Local energies of the spin-1 XXZ chain with single-ion anisotropy

Each site n ∈ ℤ has a spin Sₙ of length 1 (ħ = 1), and

H = Σₙ [SˣₙSˣₙ₊₁ + SʸₙSʸₙ₊₁ + 2 SᶻₙSᶻₙ₊₁ + 0.25 (Sᶻₙ)²].

Bound the ground-state energy per site, e, by Barta's inequality with Jastrow functions.

Bounds are rounded outwards (lower ones down, upper ones and ⟨H⟩ up). Gaps come from the printed bounds.

Turning S₁, S₃, … by π about z leaves no positive off-diagonal element. The ground state is then nonnegative, so for any ψ > 0, e is an average of the local energy Hψ/ψ per site over configurations, and at least its minimum. For spins of length s and z component m, put ψ = φ Π √binomial(2s, s + m). A step from m to m ± 1 then contributes s ∓ m in place of a square root. In patterns, +, 0 and − are m = 1, 0 and −1.

For φ = 1 the local energy is 2.25 on the repeated pattern +, −1 on 0, −0.875 on +0, −3.75 on +−, −11/6 on +0− and −2.3125 on +0+−, and a search of all patterns finds nothing lower than −3.75.

For φ = Πₙ u^((Sᶻₙ)²), lowering Sᶻₙ and raising Sᶻₙ₊₁ multiplies φ by u^(−2Sᶻₙ + 2Sᶻₙ₊₁ + 2) (with the values before the move).

pattern | local energy | at u = 8/5
+ | 2.25 | 2.2500
0 | −u² | −2.5600
+0 | −0.875 | −0.8750
+− | −1.75 − 2u⁻² | −2.5313
+000 | −0.4375 − 0.5u² | −1.7175

Each piece of the local energy depends on at most two consecutive spins, so a configuration is a path through overlapping words, and the lowest is a cycle. The table shows a few, including the lowest from a search of them all, the pattern 0, so e ≥ −2.56. In units of 1/800, the pieces that depend on a word's last spin and on none later add up to 1800 on ++, −800 on +0, −2025 on +−, −600 on 0+, −2048 on 00, −600 on 0−, −2025 on −+, −800 on −0, 1800 on −−. Each is at least −2048.

For φ = Πₙ u^(SᶻₙSᶻₙ₊₁), lowering Sᶻₙ and raising Sᶻₙ₊₁ multiplies φ by u^(−Sᶻₙ₋₁ + Sᶻₙ − Sᶻₙ₊₁ + Sᶻₙ₊₂ − 1).

pattern | local energy | at u = 1/2
+ | 2.25 | 2.2500
0 | −u⁻¹ | −2.0000
+0 | 0.125 − u | −0.3750
+− | −1.75 − 2u³ | −2.0000
++0−−0 | 5/6 − (2/3)u⁻² | −1.8333
+00−00 | −7/12 − (1/6)(u⁻³ + u) | −2.0000

With words of four spins, the search finds no cycle below the pattern 0, so e ≥ −2.

A matrix-product state of bond dimension 32 gives e ≤ −1.938. Each row below optimizes one factor for every product of z components of its type and of even degree. The factors printed above were simplified, so a row of the same type can do better. A gap is the distance to −1.938 as a fraction of that bound's depth below the infinite-temperature energy of 1/6.

products | factors | e ≥ | gap | some lowest patterns | ⟨H⟩ in ψ | time
one site | 1 | −2.539 | 29% | 0, +− | −0.631 | 0.01 s
pairs, distance ≤ 1 | 2 | −1.999 | 2.9% | +−, ++0−−0, +00−00 | −1.612 | 0.02 s
pairs, distance ≤ 2 | 3 | −1.987 | 2.3% | 0, +−, +00− | −1.405 | 0.02 s
pairs, distance ≤ 3 | 4 | −1.969 | 1.5% | +−, ++−−+−, ++00−−0 | −1.692 | 0.09 s
pairs, distance ≤ 4 | 5 | −1.96701 | 1.4% | +−, ++−−, ++−+−− | not computed | 0.5 s
degree ≤ 4, distance ≤ 2 | 8 | −1.985 | 2.2% | 0, +−, ++−− | −1.447 | 0.05 s
degree ≤ 4, distance ≤ 3 | 17 | −1.951 | 0.62% | +−, +++−−−, ++−+−− | −1.786 | 0.4 s

So local energies and that state give −1.951 ≤ e ≤ −1.938. The lower bound comes from the optimized factors of the row “degree ≤ 4, distance ≤ 3”, by a separate certificate that is not printed. For comparison, locally translation-invariant density matrices on five spins give e ≥ −1.949 (0.5 s), a gap of 0.011, which is 1.2 times narrower than the 0.013 of local energies. Altogether, with those density matrices, −1.949 ≤ e ≤ −1.938.